A lower bound worked in full for H₂GeSiH₂ with Si–H at 1.8 Å, (4e, 4o)

The model geometry is Cs, with these bond lengths in Å: Ge–Si 2.21; Si–H1, Si–H2 1.49; Ge–H3, Ge–H4 1.54. Angles: H1–Si–Ge 117°, H3–Ge–Si 119°. Dihedrals: H1–Si–Ge–H3 −43°, H2–Si–Ge–H3 −179°. From there Si–H1 and Si–H2 are set to 1.8 Å, the pieces moving rigidly. H is the Coulomb Hamiltonian of 4 electrons in the 4 natural orbitals of a ¹A′ CASSCF/cc-pVDZ solution, with 23 inner orbitals (17 a′, 6 a″) kept full.

Orbitals (Cs labels; main atomic weights):
1 (a′): σ(Si–H); H1/H2 1s 47%, Si 3p 30%
2 (a″): σ(Si–H); H1/H2 1s 58%, Si 3p 41%
3 (a′): σ*(Si–H); H1/H2 1s 52%, Si 3s 24%
4 (a″): σ*(Si–H); Si 3p 54%, H1/H2 1s 41%

With E_pq = Σ_σ a†_pσ a_qσ, and leaving out the constant energy of the nuclei and inner orbitals, H = Σ h_pq E_pq + ½ Σ (pq|rs)(E_pq E_rs − δ_qr E_ps). The integrals below, rounded to whole millihartrees (mEh), define this finite model, whose lower bounds say nothing about the continuum. Those not related to them by permutation symmetry are zero.
h₁₁ = −1475, h₂₂ = −1404, h₃₃ = −1087, h₄₄ = −939, h₁₃ = −24, h₂₄ = 12
(11|11) = 374, (22|22) = 373, (33|33) = 403, (44|44) = 389, (11|22) = 362, (11|33) = 377, (11|44) = 357, (22|33) = 372, (22|44) = 368, (33|44) = 378
(12|12) = 130, (13|13) = 81, (14|14) = 47, (23|23) = 82, (24|24) = 78, (34|34) = 125
(11|13) = 3, (11|24) = −13, (12|14) = −39, (12|23) = −78, (12|34) = 119, (13|22) = −29, (13|24) = 69, (13|33) = −18, (13|44) = −17, (14|23) = 58, (14|34) = −49, (22|24) = −28, (23|34) = −85, (24|33) = −38, (24|44) = −11

Enclose its lowest singlet energy E by a trial state and a certificate short enough to check.

Energy bounds are rounded outwards (lower ones down, upper ones up), and floors on eigenvalues and the certificate's constant are rounded down. Gaps come from the printed energies.

The determinant Φ with occupations |2200⟩ has E₀ = 2h₁₁ + 2h₂₂ + (11|11) + (22|22) + 4(11|22) − 2(12|12) = −3823. These orthogonal functions have its spin:
E₃₂²Φ/2, with coupling to Φ (23|23) = 82, lies −2h₂₂ + 2h₃₃ − (22|22) + (33|33) − 4(11|22) + 4(11|33) + 2(12|12) − 2(13|13) = 822 above it
E₃₁E₄₂Φ, with squared norm 4 and coupling to Φ 4(13|24) − 2(14|23) = 160
E₃₁²Φ/2, with coupling to Φ (13|13) = 81
E₄₂²Φ/2, with coupling to Φ (24|24) = 78
E₄₁²Φ/2, with coupling to Φ (14|14) = 47
On Φ and these, H − E₀ has the lower triangle [0; 82, 822; 160, −354, 4396; 81, 130, 38, 941; 78, 125, 38, 0, 1092; 47, 0, −354, 125, 130, 1215]. The coefficients 1, −0.1, −0.05, −0.06, −0.05, −0.04 give E ≤ −3823 − 27.0164/1.0277 ≤ −3849.28. Full CI, which is numerically exact, gives E ≤ −3864.856, so the correlation energy E₀ − E is 41.856 mEh.

On 4 electrons, H is a sum over pairs of K = (h + h′)/3 + v, where h and h′ act on the pair's two electrons and v is their repulsion. A singlet has on average 3 singlet and 3 triplet pairs. Each costs at least K's lowest eigenvalue for its spin (the D condition). The normalized pair 11 has 2×(−1475)/3 + 374 = −609.3, and 12 has (−1475 − 1404)/3 + 362 ± 130. Here are K's blocks, as rounded lower triangles, each with a floor on its eigenvalues that was proved by exact elimination.
Singlet 11, 13, 22, 24, 33, 44: [−609.3; −7.1, −396.0; 130.0, −110.3, −563.0; −55.2, 177.0, −33.9, −335.0; 81.0, −36.8, 82.0, −120.2, −321.7; 47.0, −69.3, 78.0, −9.9, 125.0, −237.0] ≥ −740.8
Singlet 12, 14, 23, 34: [−467.7; −48.0, −400.7; −115.0, 188.0, −376.3; 127.0, −74.0, −119.0, −172.3] ≥ −597.4
Triplet 12, 14, 23, 34: [−727.7; 30.0, −494.7; −41.0, 50.0, −540.3; 11.0, 24.0, −51.0, −422.3] ≥ −743.0
Triplet 13, 24: [−558.0; 61.0, −491.0] ≥ −594.1
So E ≥ −3×740.8 − 3×743.0 = −4451.4, a gap of 1401% of the correlation energy.

Holes give the Q condition. The full shell has the Fock elements F₁₁ = −1475 + 374 + 2×362 − 130 + 2×377 − 81 + 2×357 − 47 = 833, F₂₂ = −1404 + 373 + 2×362 − 130 + 2×372 − 82 + 2×368 − 78 = 883, F₃₃ = −1087 + 403 + 2×377 − 81 + 2×372 − 82 + 2×378 − 125 = 1282, F₄₄ = −939 + 389 + 2×357 − 47 + 2×368 − 78 + 2×378 − 125 = 1406, F₁₃ = −4 and F₂₄ = −5, and the energy tr(h + F) = −501. Its 4 holes have −F for h and the same repulsion, and form 3 singlet and 3 triplet pairs.
Singlet 11, 13, 22, 24, 33, 44: [−181.3; 6.1, −247.0; 130.0, −110.3, −215.7; −55.2, 177.0, −37.2, −317.0; 81.0, −23.6, 82.0, −120.2, −451.7; 47.0, −69.3, 78.0, −13.2, 125.0, −548.3] ≥ −661.3
Singlet 12, 14, 23, 34: [−80.0; −50.3, −342.3; −105.7, 188.0, −267.7; 127.0, −64.7, −121.3, −393.0] ≥ −507.5
Triplet 12, 14, 23, 34: [−340.0; 27.7, −436.3; −50.3, 50.0, −431.7; 11.0, 33.3, −48.7, −643.0] ≥ −662.4
Triplet 13, 24: [−409.0; 61.0, −473.0] ≥ −509.9
So E ≥ −501 − 3×661.3 − 3×662.4 = −4472.1, a gap of 1451%.

Subtracting squares first does better. Let γ_pq = ⟨E_pq⟩ and Γ_pq,rs = Σ_στ ⟨a†_pσ a†_qτ a_sτ a_rσ⟩ = Γ_qp,sr = Γ_rs,pq in a real state, so that ⟨H⟩ = Σ h_pq γ_pq + ½ Σ (pr|qs) Γ_pq,rs. ‖B‖² is ⟨B†B⟩ summed over any spin components, P†_pq = a†_p↑a†_q↓ + a†_q↑a†_p↓ (one term if p = q), and σ_pq = a†_p σ a_q with Pauli's matrices.
s₁ = ‖P†₁₂ − 0.78P†₂₃ − 0.45P†₁₄ + 0.16P†₃₄‖² = 3.673 − 1.2025γ₁₁ − 1.6084γ₂₂ − 0.634γ₃₃ − 0.2281γ₄₄ + 1.704γ₁₃ + 1.1496γ₂₄ + Γ₁₂,₁₂ + Γ₁₂,₂₁ + 0.2025Γ₁₄,₁₄ + 0.2025Γ₁₄,₄₁ + 0.6084Γ₂₃,₂₃ + 0.6084Γ₂₃,₃₂ + 0.0256Γ₃₄,₃₄ + 0.0256Γ₃₄,₄₃ − 0.9Γ₁₂,₁₄ − 1.56Γ₁₂,₂₃ − 1.56Γ₁₂,₃₂ + 0.32Γ₁₂,₃₄ − 0.9Γ₁₂,₄₁ + 0.32Γ₁₂,₄₃ + 0.702Γ₁₄,₂₃ + 0.702Γ₁₄,₃₂ − 0.144Γ₁₄,₃₄ − 0.144Γ₁₄,₄₃ − 0.2496Γ₂₃,₃₄ − 0.2496Γ₂₃,₄₃
s₂ = ‖P†₂₂ + 0.78P†₁₁ + 0.19P†₃₃ + 0.12P†₄₄‖² = 1.6589 − 0.6084γ₁₁ − γ₂₂ − 0.0361γ₃₃ − 0.0144γ₄₄ + 0.3042Γ₁₁,₁₁ + 0.5Γ₂₂,₂₂ + 0.01805Γ₃₃,₃₃ + 0.0072Γ₄₄,₄₄ + 0.78Γ₁₁,₂₂ + 0.1482Γ₁₁,₃₃ + 0.0936Γ₁₁,₄₄ + 0.19Γ₂₂,₃₃ + 0.12Γ₂₂,₄₄ + 0.0228Γ₃₃,₄₄
s₃ = ‖P†₁₃ − 0.77P†₂₂ + 0.64P†₂₄ − 0.07P†₃₃‖² = 3.417 − γ₁₁ − 1.0025γ₂₂ − 1.0049γ₃₃ − 0.4096γ₄₄ + 0.14γ₁₃ + 0.9856γ₂₄ + Γ₁₃,₁₃ + Γ₁₃,₃₁ + 0.29645Γ₂₂,₂₂ + 0.4096Γ₂₄,₂₄ + 0.4096Γ₂₄,₄₂ + 0.00245Γ₃₃,₃₃ − 1.54Γ₁₃,₂₂ + 1.28Γ₁₃,₂₄ − 0.14Γ₁₃,₃₃ + 1.28Γ₁₃,₄₂ − 0.9856Γ₂₂,₂₄ + 0.0539Γ₂₂,₃₃ − 0.0896Γ₂₄,₃₃
s₄ = ‖P†₁₂ + 0.84P†₁₄ + 0.83P†₂₃ + 0.13P†₃₄‖² = 4.8228 − 1.7056γ₁₁ − 1.6889γ₂₂ − 0.7058γ₃₃ − 0.7225γ₄₄ − 1.8784γ₁₃ − 1.8958γ₂₄ + Γ₁₂,₁₂ + Γ₁₂,₂₁ + 0.7056Γ₁₄,₁₄ + 0.7056Γ₁₄,₄₁ + 0.6889Γ₂₃,₂₃ + 0.6889Γ₂₃,₃₂ + 0.0169Γ₃₄,₃₄ + 0.0169Γ₃₄,₄₃ + 1.68Γ₁₂,₁₄ + 1.66Γ₁₂,₂₃ + 1.66Γ₁₂,₃₂ + 0.26Γ₁₂,₃₄ + 1.68Γ₁₂,₄₁ + 0.26Γ₁₂,₄₃ + 1.3944Γ₁₄,₂₃ + 1.3944Γ₁₄,₃₂ + 0.2184Γ₁₄,₃₄ + 0.2184Γ₁₄,₄₃ + 0.2158Γ₂₃,₃₄ + 0.2158Γ₂₃,₄₃
s₅ = ‖P†₁₃ − 0.86P†₁₁ + 0.74P†₂₄ − 0.11P†₃₃‖² = 3.8469 − 1.7396γ₁₁ − 0.5476γ₂₂ − 1.0121γ₃₃ − 0.5476γ₄₄ + 1.94γ₁₃ + 0.3698Γ₁₁,₁₁ + Γ₁₃,₁₃ + Γ₁₃,₃₁ + 0.5476Γ₂₄,₂₄ + 0.5476Γ₂₄,₄₂ + 0.00605Γ₃₃,₃₃ − 1.72Γ₁₁,₁₃ − 1.2728Γ₁₁,₂₄ + 0.0946Γ₁₁,₃₃ + 1.48Γ₁₃,₂₄ − 0.22Γ₁₃,₃₃ + 1.48Γ₁₃,₄₂ − 0.1628Γ₂₄,₃₃
s₆ = ‖E₂₄ + 0.14E₁₃ + 0.13E₃₁ + 0.12E₄₂‖² = 0.0169γ₁₁ + 0.0144γ₂₂ + 0.0196γ₃₃ + γ₄₄ + 0.0365Γ₁₃,₃₁ + 1.0144Γ₂₄,₄₂ + 0.0364Γ₁₁,₃₃ + 0.2936Γ₁₂,₃₄ + 0.3112Γ₁₄,₃₂ + 0.24Γ₂₂,₄₄
s₇ = ‖σ₁₃ + 0.6σ₂₄ − 0.16σ₃₁ − 0.12σ₄₂‖² = 0.0768γ₁₁ + 0.0432γ₂₂ + 3γ₃₃ + 1.08γ₄₄ − 2.0512Γ₁₃,₁₃ − 1.0256Γ₁₃,₃₁ − 0.7488Γ₂₄,₂₄ − 0.3744Γ₂₄,₄₂ + 0.96Γ₁₁,₃₃ + 0.432Γ₁₂,₃₄ + 0.864Γ₁₂,₄₃ − 2.4768Γ₁₄,₂₃ − 1.2384Γ₁₄,₃₂ + 0.432Γ₂₂,₄₄
s₈ = ‖σ₂₃ + 0.93σ₁₄ − 0.17σ₃₂ − 0.11σ₄₁‖² = 0.0363γ₁₁ + 0.0867γ₂₂ + 3γ₃₃ + 2.5947γ₄₄ − 1.754Γ₁₄,₁₄ − 0.877Γ₁₄,₄₁ − 2.0578Γ₂₃,₂₃ − 1.0289Γ₂₃,₃₂ + 0.6138Γ₁₁,₄₄ + 1.0724Γ₁₂,₃₄ + 0.5362Γ₁₂,₄₃ − 3.7948Γ₁₃,₂₄ − 1.8974Γ₁₃,₄₂ + 1.02Γ₂₂,₃₃
s₉ = ‖P†₁₄ − 0.8P†₂₃ − 0.17P†₁₂ − 0.01P†₃₄‖² = 3.338 − 1.0289γ₁₁ − 0.6689γ₂₂ − 0.6401γ₃₃ − 1.0001γ₄₄ − 0.252γ₁₃ + 0.324γ₂₄ + 0.0289Γ₁₂,₁₂ + 0.0289Γ₁₂,₂₁ + Γ₁₄,₁₄ + Γ₁₄,₄₁ + 0.64Γ₂₃,₂₃ + 0.64Γ₂₃,₃₂ + 0.0001Γ₃₄,₃₄ + 0.0001Γ₃₄,₄₃ − 0.34Γ₁₂,₁₄ + 0.272Γ₁₂,₂₃ + 0.272Γ₁₂,₃₂ + 0.0034Γ₁₂,₃₄ − 0.34Γ₁₂,₄₁ + 0.0034Γ₁₂,₄₃ − 1.6Γ₁₄,₂₃ − 1.6Γ₁₄,₃₂ − 0.02Γ₁₄,₃₄ − 0.02Γ₁₄,₄₃ + 0.016Γ₂₃,₃₄ + 0.016Γ₂₃,₄₃

In ⟨H⟩ − 118.5s₁ − 160.9s₂ − 88s₃ − 26.2s₄ − 45s₅ − 78s₆ − 25s₇ − 17s₈ − 3.7s₉, these coefficients change:
constant: −3.673×118.5 − 1.6589×160.9 − 3.417×88 − 4.8228×26.2 − 3.8469×45 − 3.338×3.7 ≥ −1314.69
γ₁₁: −1475 + 1.2025×118.5 + 0.6084×160.9 + 88 + 1.7056×26.2 + 1.7396×45 − 0.0169×78 − 0.0768×25 − 0.0363×17 + 1.0289×3.7 ≈ −1023.69
γ₂₂: −1404 + 1.6084×118.5 + 160.9 + 1.0025×88 + 1.6889×26.2 + 0.5476×45 − 0.0144×78 − 0.0432×25 − 0.0867×17 + 0.6689×3.7 ≈ −896.6
γ₃₃: −1087 + 0.634×118.5 + 0.0361×160.9 + 1.0049×88 + 0.7058×26.2 + 1.0121×45 − 0.0196×78 − 3×25 − 3×17 + 0.6401×3.7 ≈ −978.76
γ₄₄: −939 + 0.2281×118.5 + 0.0144×160.9 + 0.4096×88 + 0.7225×26.2 + 0.5476×45 − 78 − 1.08×25 − 2.5947×17 + 1.0001×3.7 ≈ −975.45
γ₁₃: −48 − 1.704×118.5 − 0.14×88 + 1.8784×26.2 − 1.94×45 + 0.252×3.7 ≈ −299.4
γ₂₄: 24 − 1.1496×118.5 − 0.9856×88 + 1.8958×26.2 − 0.324×3.7 ≈ −150.49
Γ₁₁,₁₁: 187 − 0.3042×160.9 − 0.3698×45 ≈ 121.41
Γ₁₂,₁₂: 362 − 118.5 − 26.2 − 0.0289×3.7 ≈ 217.19
Γ₁₂,₂₁: 130 − 118.5 − 26.2 − 0.0289×3.7 ≈ −14.81
Γ₁₃,₁₃: 377 − 88 − 45 + 2.0512×25 = 295.28
Γ₁₃,₃₁: 81 − 88 − 45 − 0.0365×78 + 1.0256×25 ≈ −29.21
Γ₁₄,₁₄: 357 − 0.2025×118.5 − 0.7056×26.2 + 1.754×17 − 3.7 ≈ 340.64
Γ₁₄,₄₁: 47 − 0.2025×118.5 − 0.7056×26.2 + 0.877×17 − 3.7 ≈ 15.73
Γ₂₂,₂₂: 186.5 − 0.5×160.9 − 0.29645×88 ≈ 79.96
Γ₂₃,₂₃: 372 − 0.6084×118.5 − 0.6889×26.2 + 2.0578×17 − 0.64×3.7 ≈ 314.47
Γ₂₃,₃₂: 82 − 0.6084×118.5 − 0.6889×26.2 + 1.0289×17 − 0.64×3.7 ≈ 6.98
Γ₂₄,₂₄: 368 − 0.4096×88 − 0.5476×45 + 0.7488×25 ≈ 326.03
Γ₂₄,₄₂: 78 − 0.4096×88 − 0.5476×45 − 1.0144×78 + 0.3744×25 = −52.45
Γ₃₃,₃₃: 201.5 − 0.01805×160.9 − 0.00245×88 − 0.00605×45 ≈ 198.11
Γ₃₄,₃₄: 378 − 0.0256×118.5 − 0.0169×26.2 − 0.0001×3.7 ≈ 374.52
Γ₃₄,₄₃: 125 − 0.0256×118.5 − 0.0169×26.2 − 0.0001×3.7 ≈ 121.52
Γ₄₄,₄₄: 194.5 − 0.0072×160.9 ≈ 193.34
Γ₁₁,₁₃: 6 + 1.72×45 = 83.4
Γ₁₁,₂₂: 130 − 0.78×160.9 ≈ 4.5
Γ₁₁,₂₄: −78 + 1.2728×45 ≈ −20.72
Γ₁₁,₃₃: 81 − 0.1482×160.9 − 0.0946×45 − 0.0364×78 − 0.96×25 ≈ 26.06
Γ₁₁,₄₄: 47 − 0.0936×160.9 − 0.6138×17 ≈ 21.51
Γ₁₂,₁₄: −26 + 0.9×118.5 − 1.68×26.2 + 0.34×3.7 ≈ 37.89
Γ₁₂,₂₃: −156 + 1.56×118.5 − 1.66×26.2 − 0.272×3.7 ≈ −15.64
Γ₁₂,₃₂: −58 + 1.56×118.5 − 1.66×26.2 − 0.272×3.7 ≈ 82.36
Γ₁₂,₃₄: 138 − 0.32×118.5 − 0.26×26.2 − 0.2936×78 − 0.432×25 − 1.0724×17 − 0.0034×3.7 ≈ 41.32
Γ₁₂,₄₁: −78 + 0.9×118.5 − 1.68×26.2 + 0.34×3.7 ≈ −14.11
Γ₁₂,₄₃: 116 − 0.32×118.5 − 0.26×26.2 − 0.864×25 − 0.5362×17 − 0.0034×3.7 ≈ 40.54
Γ₁₃,₂₂: −156 + 1.54×88 = −20.48
Γ₁₃,₂₄: 238 − 1.28×88 − 1.48×45 + 3.7948×17 ≈ 123.27
Γ₁₃,₃₃: −36 + 0.14×88 + 0.22×45 = −13.78
Γ₁₃,₄₂: 116 − 1.28×88 − 1.48×45 + 1.8974×17 ≈ −30.98
Γ₁₄,₂₃: 238 − 0.702×118.5 − 1.3944×26.2 + 2.4768×25 + 1.6×3.7 ≈ 186.12
Γ₁₄,₃₂: 138 − 0.702×118.5 − 1.3944×26.2 − 0.3112×78 + 1.2384×25 + 1.6×3.7 ≈ 30.89
Γ₁₄,₃₄: −34 + 0.144×118.5 − 0.2184×26.2 + 0.02×3.7 ≈ −22.58
Γ₁₄,₄₃: −98 + 0.144×118.5 − 0.2184×26.2 + 0.02×3.7 ≈ −86.58
Γ₂₂,₂₄: −56 + 0.9856×88 ≈ 30.73
Γ₂₂,₃₃: 82 − 0.19×160.9 − 0.0539×88 − 1.02×17 ≈ 29.35
Γ₂₂,₄₄: 78 − 0.12×160.9 − 0.24×78 − 0.432×25 ≈ 29.17
Γ₂₃,₃₄: −170 + 0.2496×118.5 − 0.2158×26.2 − 0.016×3.7 ≈ −146.14
Γ₂₃,₄₃: −76 + 0.2496×118.5 − 0.2158×26.2 − 0.016×3.7 ≈ −52.14
Γ₂₄,₃₃: −170 + 0.0896×88 + 0.1628×45 ≈ −154.79
Γ₃₃,₄₄: 125 − 0.0228×160.9 ≈ 121.33
Sharing each, unrounded, among its equal moments gives new integrals, and a new K.
Singlet 11, 13, 22, 24, 33, 44: [−439.63; −11.60, −401.41; 4.50, −14.48, −437.81; −14.65, 46.14, −13.74, −350.43; 26.06, −80.31, 29.35, −109.45, −256.29; 21.51, −69.30, 29.17, −51.03, 121.33, −263.61] ≥ −443.53
Singlet 12, 14, 23, 34: [−437.71; −13.19, −310.02; −16.54, 108.50, −303.67; 40.93, −104.48, −124.22, −155.35] ≥ −443.56
Triplet 12, 14, 23, 34: [−408.10; 0.92, −341.47; 0.90, 77.62, −317.63; 0.39, −17.90, −21.92, −398.40] ≥ −408.21
Triplet 13, 24: [−343.00; 77.13, −245.53] ≥ −385.51
So E ≥ −1314.69 − 3×443.56 − 3×408.21 = −3870.00, a gap of 12%, and with the short trial state −3870.00 ≤ E ≤ −3849.28.

What each square buys, with the weights optimized afresh each time:
square | E ≥ with those up to it | E ≥ with all but it
s₁ | −4150 | −4200
s₂ | −3983.3 | −4109
s₃ | −3962.2 | −3937.3
s₄ | −3917.1 | −3924.2
s₅ | −3887.6 | −3907.2
s₆ | −3884.4 | −3882.4
s₇ | −3878.2 | −3881.4
s₈ | −3870.0 | −3877.4
s₉ | −3869.4 | −3870.0

A semidefinite program over all squares of aa, a†a† and a†a (DQG) certifies −3865.104 (a gap of 0.59%, in 0.02 s). Adding T1 and T2′, the sums of two squares of cubic operators whose three-electron terms cancel, gives −3864.857 (exact but for rounding).